A moment hierarchy for Mn₂₄ as an elongated square gyrobicupola

All 24 sites are Mn²⁺ (s = 5/2). H = Σ J Sᵢ·Sⱼ over 48 bonds (model values, cm⁻¹):
J = 2 on the path 1–2–…–8, the path 9–10–…–16, 1–8, 1–9, 1–17, 2–10, 2–17, 3–11, 3–18, 4–12, 4–18, 5–13, 5–19, 6–14, 6–19, 7–15, 7–20, 8–16, 8–20, 9–16, 9–24, 10–21, 11–21, 12–22, 13–22, 14–23, 15–23, 16–24, 17–18, 17–20, 18–19, 19–20, 21–22, 21–24, 22–23, 23–24
It has 4.7×10¹⁸ states and 16 site symmetries. Enclose its ground-state energy E₀.

Bounds are rounded outwards (lower ones down, upper ones up). Gaps and percentages come from the printed bounds.

Luttinger–Tisza. As a matrix, J + diag(μ) ⪰ 0 for μ = 6 on {1…16} and 5.5 on {17…24}. Then H + ½Σ μSᵢ² is a sum of squares, and E₀ ≥ −½Σ μ s(s+1) = −½(16×6×8.75 + 8×5.5×8.75) ≥ −612.50. With s² instead, unentangled states have ⟨H⟩ ≥ −437.50.

Or split H into solvable pieces and their symmetry images, and add up the minima. S(A) sums the spins on the sites A:
  2 S(17,19)·S(18,20) ≥ −2×5×(5 + 1) = −60; likewise S(21,23)·S(22,24)
  S₁·S(8,9) ≥ −(5/2)×(5 + 1) = −15 [16 images]
  S(1,2,17)² ≥ (1/2)×(3/2) = 0.75 [8 images]
Pairs in several pieces get their full J: 2×1 = 2 on 1–8, 1–9 (and pairs equivalent by symmetry). Subtract the squares' s(s+1) terms, 24×8.75 = 210. So E₀ ≥ −2×60 − 16×15 + 8×0.75 − 210 = −564. Luttinger–Tisza's optimum would make 2 S(17,19)·S(18,20) ≈ −70, below its minimum.

Matrix-product states of spin 0 keeping 10, 30, 100 and 300 multiplets (220 s) certify E₀ ≤ −434.63, −470.38, −480.90 and −484.90. From below, minimize ⟨H⟩ over moments that obey ⟨O†O⟩ ≥ 0 for O in a growing span of operators, and two commutator conditions that any ground state meets. Quadratics are Sᵢ·Sⱼ, Sᵢ×Sⱼ and the symmetric traceless tensors SᵢᵃSⱼᵇ (also with i = j). Gaps are relative to the best trial energy, −484.90:
  the identity and the 24 spins, which is Luttinger–Tisza with the best μ (24 moments, <0.1 s): E₀ ≥ −612.50, gap 26%
  + quadratics on the 48 bonds (349 moments, 0.2 s): E₀ ≥ −498.27, gap 2.8%
  + quadratics on 132 pairs within distance 2 (1494 moments, 4 s): E₀ ≥ −496.70, gap 2.4%
  + quadratics on all 276 pairs (2532 moments, 30 s): E₀ ≥ −495.52, gap 2.2%
  + ⟨[H, Sᵢ·Sⱼ×Sₖ]⟩ = 0 (2532 moments, 25 s): E₀ ≥ −495.42, gap 2.2%
  + ⟨[O†, [H, O]]⟩ ≥ 0 (2532 moments, 95 s): E₀ ≥ −493.82, gap 1.8%
So −20.576 ≤ E₀/24 ≤ −20.204. Entanglement gains at least −437.5 + 484.9 = 47.4 cm⁻¹, and the enclosure's width, 8.92, is 19% of that.

The quadratics gain 116.98 in reaching −495.52. That bound falls to −505.88 (9% of the gain lost) without Sᵢ·Sⱼ, falls to −583.07 (75% of the gain lost) without Sᵢ×Sⱼ and barely changes without the tensors.

Uncertified mean ⟨Sᵢ·Sⱼ⟩ in the last relaxation (trial state in brackets), for 104 of the 276 pairs:
  distance 1: −4.92 (−5.12) on 8 pairs like 1–2, −6.77 (−6.80) on 8 pairs like 1–8, −6.58 (−6.32) on 8 pairs like 1–9, −2.74 (−2.50) on 16 pairs like 1–17, −7.11 (−7.07) on 8 pairs like 17–18
  distance 2: 3.96 (4.28) on 16 pairs like 1–3, 5.13 (5.20) on 16 pairs like 1–10
  distance 3: −5.32 (−5.59) on 8 pairs like 1–4
  distance 4: 5.33 (5.57) on 8 pairs like 1–5
  distance 5: −5.01 (−5.24) on 8 pairs like 1–13
The pieces' gap of 16% arises as the trial state's unrounded correlations give 2 S(17,19)·S(18,20) ≈ −56.6 against −60, S₁·S(8,9) ≈ −13.1 against −15 and S(1,2,17)² ≈ 6.0 against 0.75.

With ⟨H⟩ at most the trial energy, quadratics and commutators certify that in any ground state ⟨Sᵢ·Sⱼ⟩, averaged over the 16 pairs like 1–17, is in [−3.75, −1.76], out of [−8.75, 6.25]. Likewise S(S+1) ≤ 30.9, so the total spin is at most 5.